Is Seidl's plan optimal for three electrons with a softened Coulomb repulsion?

On a continuous line, the unit cells from x = 0 to 12 have constant densities ρ = A 0.1, B 0.15, C 0.2, D 0.25, E 0.4, F 0.3, G 0.25, H 0.2, J 0.3, K 0.45, L 0.25, M 0.15. Pairs at distance d repel with w = 1/√(d² + 49). V is the least mean repulsion of any plan, a joint distribution of the 3 positions with density ρ.

Bounds on V are rounded outwards (lower ones down, upper ones up), and percentages come from the printed numbers. Numbers after “at least” are rounded down, and those after “within” up, as is the constant κ.

With ∫xρ = 19.4 and ∫x²ρ = 153.60, the mean d² of a pair is at most (153.60 − 376.36/3) ≈ 28.1, which would need a fixed centre of mass. As w is falling and convex in d², V ≥ 0.341.

The running totals of ρ are 0.1, 0.25, 0.45, 0.7, 1.1, 1.4, 1.65, 1.85, 2.15, 2.6, 2.85, 3. Seidl's plan puts particles where they reach t, t + 1 and t + 2, for t uniform in (0, 1), moving linearly through
t | positions | repulsion, at the unrounded positions
0 | 0, 4.75, 8.5 | 0.335
0.1 | 1, 5, 8.83 | 0.345
0.15 | 1.33, 5.17, 9 | 0.347
0.25 | 2, 5.5, 9.22 | 0.353
0.4 | 2.75, 6, 9.56 | 0.359
0.45 | 3, 6.2, 9.67 | 0.361
0.6 | 3.6, 6.8, 10 | 0.365
0.65 | 3.8, 7, 10.2 | 0.365
0.7 | 4, 7.25, 10.4 | 0.365
0.85 | 4.38, 8, 11 | 0.362
1 | 4.75, 8.5, 12 | 0.353
Integrating over t gives V ≤ 0.35692853. The plan would be optimal if w were convex in d, but w is concave below d ≈ 4.95. The tangent at d = 8.91 stays under w down to 0, and using it on that stretch makes w convex and gives V ≥ 0.34303865. The two differ because neighbours come within 3.00.

A plan on cell centres becomes a continuous one, with the same distances, when all particles slide together across their cells. This one gives V ≤ 0.35346:
probability | cells | d | repulsion, rounded
0.1 | AGK | 6, 9, 3 | 0.10847 + 0.08771 + 0.13131 = 0.32749
0.15 | BJJ | 7, 7, 0 | 0.10102 + 0.10102 + 0.14286 = 0.34490
0.2 | CHK | 5, 7, 2 | 0.11625 + 0.10102 + 0.13736 = 0.35463
0.1 | DFL | 2, 7, 5 | 0.13736 + 0.10102 + 0.11625 = 0.35463
0.15 | DGK | 3, 6, 3 | 0.13131 + 0.10847 + 0.13131 = 0.37109
0.1 | EEL | 0, 6, 6 | 0.14286 + 0.10847 + 0.10847 = 0.35980
0.05 | EFL | 1, 6, 5 | 0.14142 + 0.10847 + 0.11625 = 0.36614
0.15 | EFM | 1, 7, 6 | 0.14142 + 0.10102 + 0.10847 = 0.35091

For a lower bound, take any plan and round each coordinate up or down at random, independently and without bias, to a mesh of spacing h. That adds a variance of h²/6 on average, so if w″ ≤ κ the repulsion rises by at most κh²/6 for each pair, or κh²/2 in all. Here w″ peaks at d² = 73.5, and κ = 0.000591 suffices. Whatever the plan, each cell's weight goes equally to its ends, giving node occupations m. So for any potential u on the nodes, the rounded plan costs at least the mesh bound, Σmu + min(repulsion − Σu), minimized over all their configurations. For h = 1, with an optimal u rounded:
x = 0, 1, 2, 3, 4, 5, 6, 7, 8, 9, 10, 11, 12: m = 0.05, 0.125, 0.175, 0.225, 0.325, 0.35, 0.275, 0.225, 0.25, 0.375, 0.35, 0.2, 0.075; u = 0, 0.01382, 0.02821, 0.04344, 0.05695, 0.06584, 0.06956, 0.06956, 0.06617, 0.05983, 0.04666, 0.03142, 0.01652
Rounded down, Σmu is 0.155603 and the minimum is 0.196684, with particles at 4, 5 and 10.

Finer meshes, with upper bounds from sliding plans across cells of side h (the best of which stands for V in gap/V), give
h | nodes | mesh bound | κh²/2, rounded up | V ≥ | V ≤ | gap/V | time
1 | 13 | 0.35228 | 0.00030 | 0.35198 | 0.35346 | 0.42% | 0.02 s
1/2 | 25 | 0.35268 | 0.00008 | 0.35260 | 0.35299 | 0.11% | 0.02 s
1/4 | 49 | 0.352818 | 0.000019 | 0.352799 | 0.352893 | 0.027% | 0.04 s
1/8 | 97 | 0.3528491 | 0.0000047 | 0.3528444 | 0.3528678 | 0.0066% | 0.1 s
1/16 | 193 | 0.3528566 | 0.0000012 | 0.3528554 | 0.3528614 | 0.0017% | 0.4 s
1/32 | 385 | 0.35285855 | 0.00000029 | 0.35285826 | 0.35285974 | 0.00042% | 3 s

In the finest mesh plan, particles come as close as 0.031, and the centre of mass has variance 0.15, against 1.2 in Seidl's. A particle's mean distance to its nearest neighbour, by its cell, is (uncertified)
cell | A | B | C | D | E | F | G | H | J | K | L | M
Seidl's plan | 4.38 | 3.75 | 3.34 | 3.21 | 3.62 | 3.55 | 3.21 | 3.10 | 3.53 | 3.55 | 3.12 | 3.25
mesh plan | 6.66 | 6.68 | 4.88 | 2.61 | 0.67 | 1.40 | 2.84 | 1.75 | 0.51 | 2.55 | 4.97 | 6.47

The best of these bounds are 0.35285826 ≤ V ≤ 0.35285974, so Seidl's plan is too high by at least 1.1%. Changing the range in w = 1/√(d² + s), and taking the better of the mesh h = 1/16 and the bounds from Seidl's plan:
s | V ≥ | V ≤ | Seidl's plan | which is
4 | 0.6379 | 0.6380 | 0.6380 | optimal, as the tangent at d = 2.55 leaves w unchanged at all its distances
16 | 0.500498 | 0.500516 | 0.501822 | too high by at least 0.26%
121 | 0.24786 | 0.24787 | 0.25004 | too high by at least 0.87%
441 | 0.13865 | 0.13866 | 0.13913 | too high by at least 0.33%